Sharing out the kinetic energy in Be₂LiH₅¹⁵⁺ as a piece of the face-centred cubic lattice

Nuclei 1–8, of charges 1, 4, 3, 1, 1, 1, 1, 4, are fixed at (0,1,1), (0,2,0), (0,2,2), (1,0,1), (1,1,0), (1,1,2), (2,1,1) and (2,2,2), in units of 0.6/√2. An electron in ℝ³, at distances r₁, …, r₈ from them, has H = −½Δ − 1/r₁ − 4/r₂ − 3/r₃ − 1/r₄ − 1/r₅ − 1/r₆ − 1/r₇ − 4/r₈ in atomic units. How well do fragments of fewer than 8 nuclei bound its ground energy E from below?

Bounds are rounded outwards (lower ones down, upper ones up). Gaps, and the percentages of them closed, come from the printed bounds.

The point group Cs makes the sites within {1,6}, {2,8} and {5,7} equivalent. The distances are
site | to 1 | to 2 | to 3 | to 4 | to 5 | to 6 | to 7 | to 8
1 | 0 | 0.6 | 0.6 | 0.6 | 0.6 | 0.6 | 0.849 | 1.04
2 | 0.6 | 0 | 0.849 | 1.04 | 0.6 | 1.04 | 1.04 | 1.2
3 | 0.6 | 0.849 | 0 | 1.04 | 1.04 | 0.6 | 1.04 | 0.849
4 | 0.6 | 1.04 | 1.04 | 0 | 0.6 | 0.6 | 0.6 | 1.04
5 | 0.6 | 0.6 | 1.04 | 0.6 | 0 | 0.849 | 0.6 | 1.04

If H is an average of Hamiltonians with charges on fewer sites, E is at least the average of their ground energies, since H's ground state is a trial state for each of these fragments. If each fragment's weight is shared among its images under Cs, it's enough to match the total charges 2 on {1,6}, 8 on {2,8}, 3 on {3}, 1 on {4} and 2 on {5,7}. Single atoms do best with charge 16 each and the weights 1/8, 1/2, 3/16, 1/16 and 1/8, which gives E ≥ −128. For more sites, a search with linear programs picks weights, and charges in steps of 1. Beyond pairs it skips some sets of sites, favouring the most spread out. Pairs are certified in spheroidal coordinates, larger fragments by Birman–Schwinger.

With nearest-neighbour pairs:
−½Δ − 4/r₁ − 12/r₂ (sites 0.6 apart) ≥ −78.69, weight 1/6
−½Δ − 4/r₁ − 12/r₃ (sites 0.6 apart) ≥ −78.69, weight 1/4
−½Δ − 4/r₁ − 12/r₄ (sites 0.6 apart) ≥ −78.69, weight 1/12
−½Δ − 12/r₂ − 4/r₅ (sites 0.6 apart) ≥ −78.69, weight 1/2
The charges add up: (1/6)(4) + (1/4)(4) + (1/12)(4) = 2 on {1,6}; (1/6)(12) + (1/2)(12) = 8 on {2,8}; (1/4)(12) = 3 on {3}; (1/12)(12) = 1 on {4}; (1/2)(4) = 2 on {5,7}. So E ≥ −(1/6)(78.69) − (1/4)(78.69) − (1/12)(78.69) − (1/2)(78.69) ≥ −78.69.

With all pairs:
−½Δ − 8/r₁ − 8/r₈ (sites 1.04 apart) ≥ −39.83, weight 1/4
−½Δ − 8/r₂ − 8/r₈ (sites 1.2 apart) ≥ −38.72, weight 3/8
−½Δ − 8/r₃ − 8/r₄ (sites 1.04 apart) ≥ −39.83, weight 1/8
−½Δ − 8/r₃ − 8/r₅ (sites 1.04 apart) ≥ −39.83, weight 1/4
The charges add up: (1/4)(8) = 2 on {1,6}; (1/4)(8) + (3/8)(16) = 8 on {2,8}; (1/8)(8) + (1/4)(8) = 3 on {3}; (1/8)(8) = 1 on {4}; (1/4)(8) = 2 on {5,7}. So E ≥ −(1/4)(39.83) − (3/8)(38.72) − (1/8)(39.83) − (1/4)(39.83) ≥ −39.42.

With triples:
−½Δ − 5/r₁ − 5/r₂ − 6/r₈ (sites 0.6, 1.04, 1.2 apart) ≥ −28.49, weight 2/5
−½Δ − 5/r₂ − 5/r₃ − 5/r₄ (sites 0.849, 1.04, 1.04 apart) ≥ −24.61, weight 4/25
−½Δ − 5/r₂ − 5/r₃ − 5/r₇ (sites 0.849, 1.04, 1.04 apart) ≥ −24.61, weight 4/25
−½Δ − 6/r₂ − 6/r₃ − 6/r₇ ≥ −32.03, weight 1/5
−½Δ − 5/r₂ − 5/r₃ − 5/r₈ (sites 0.849, 1.2, 0.849 apart) ≥ −25.20, weight 1/25
−½Δ − 5/r₂ − 5/r₄ − 5/r₈ (sites 1.04, 1.2, 1.04 apart) ≥ −22.89, weight 1/25
The charges add up: (2/5)(5) = 2 on {1,6}; (2/5)(11) + (4/25)(5) + (4/25)(5) + (1/5)(6) + (1/25)(10) + (1/25)(10) = 8 on {2,8}; (4/25)(5) + (4/25)(5) + (1/5)(6) + (1/25)(5) = 3 on {3}; (4/25)(5) + (1/25)(5) = 1 on {4}; (4/25)(5) + (1/5)(6) = 2 on {5,7}. So E ≥ −(2/5)(28.49) − (4/25)(24.61) − (4/25)(24.61) − (1/5)(32.03) − (1/25)(25.20) − (1/25)(22.89) ≥ −27.61.

With quadruples:
−½Δ − 4/r₁ − 5/r₂ − 4/r₆ − 5/r₈ (sites 0.6, 0.6, 1.04, 1.04, 1.2, 0.6 apart) ≥ −30.56, weight 1/4
−½Δ − 4/r₂ − 4/r₃ − 4/r₄ − 4/r₈ (sites 0.849, 1.04, 1.2, 1.04, 0.849, 1.04 apart) ≥ −22.86, weight 1/4
−½Δ − 3/r₂ − 4/r₃ − 4/r₅ − 4/r₈ (sites 0.849, 0.6, 1.2, 1.04, 0.849, 1.04 apart) ≥ −22.46, weight 1/2
The charges add up: (1/4)(8) = 2 on {1,6}; (1/4)(10) + (1/4)(8) + (1/2)(7) = 8 on {2,8}; (1/4)(4) + (1/2)(4) = 3 on {3}; (1/4)(4) = 1 on {4}; (1/2)(4) = 2 on {5,7}. So E ≥ −(1/4)(30.56) − (1/4)(22.86) − (1/2)(22.46) ≥ −24.59.

All 8 nuclei together, with 9 Sturmian shells each, give −23.35 ≤ E ≤ −23.17 in 3.0 s. Gaps are measured from −23.17.
fragments | site sets tried | lower | gap/(−E) | previous gap closed | added time
atoms | 5 | −128 | 452% | – | –
nearest-neighbour pairs | 8 | −78.69 | 240% | 47% | 0.4 s
all pairs | 16 | −39.42 | 70% | 71% | 0.2 s
triples | 14 | −27.61 | 19% | 73% | 38 s
quadruples | 13 | −24.59 | 6.1% | 68% | 32 s

By weight, the chosen pairs are 1.10 apart, against 0.798 over all 28 pairs. Searching again without one pair and its equivalents takes −39.42 to −40.59 for {2,8}, −40.20 for {3,5}, −40.19 for {1,8} and −39.81 for {3,4}. The pair bound lets each fragment choose its own state, with these uncertified moments:
state | ⟨−½Δ⟩ | ⟨1/r⟩ at 1,6 | ⟨1/r⟩ at 2,8 | ⟨1/r⟩ at 3 | ⟨1/r⟩ at 4 | ⟨1/r⟩ at 5,7
{1,8}, charges 8, 8 | 31.3 | 4.45 | 4.45 | – | – | –
{2,8}, charges 8, 8 | 31.7 | – | 4.40 | – | – | –
{3,4}, charges 8, 8 | 31.3 | – | – | 4.45 | 4.45 | –
{3,5}, charges 8, 8 | 31.3 | – | – | 4.45 | – | 4.45
all 8 | 5.6 | 1.81 | 1.94 | 1.86 | 1.22 | 1.48
On average they pay 31.5 of kinetic energy for 70.9 of attraction, where the real state pays 5.6 for 28.8.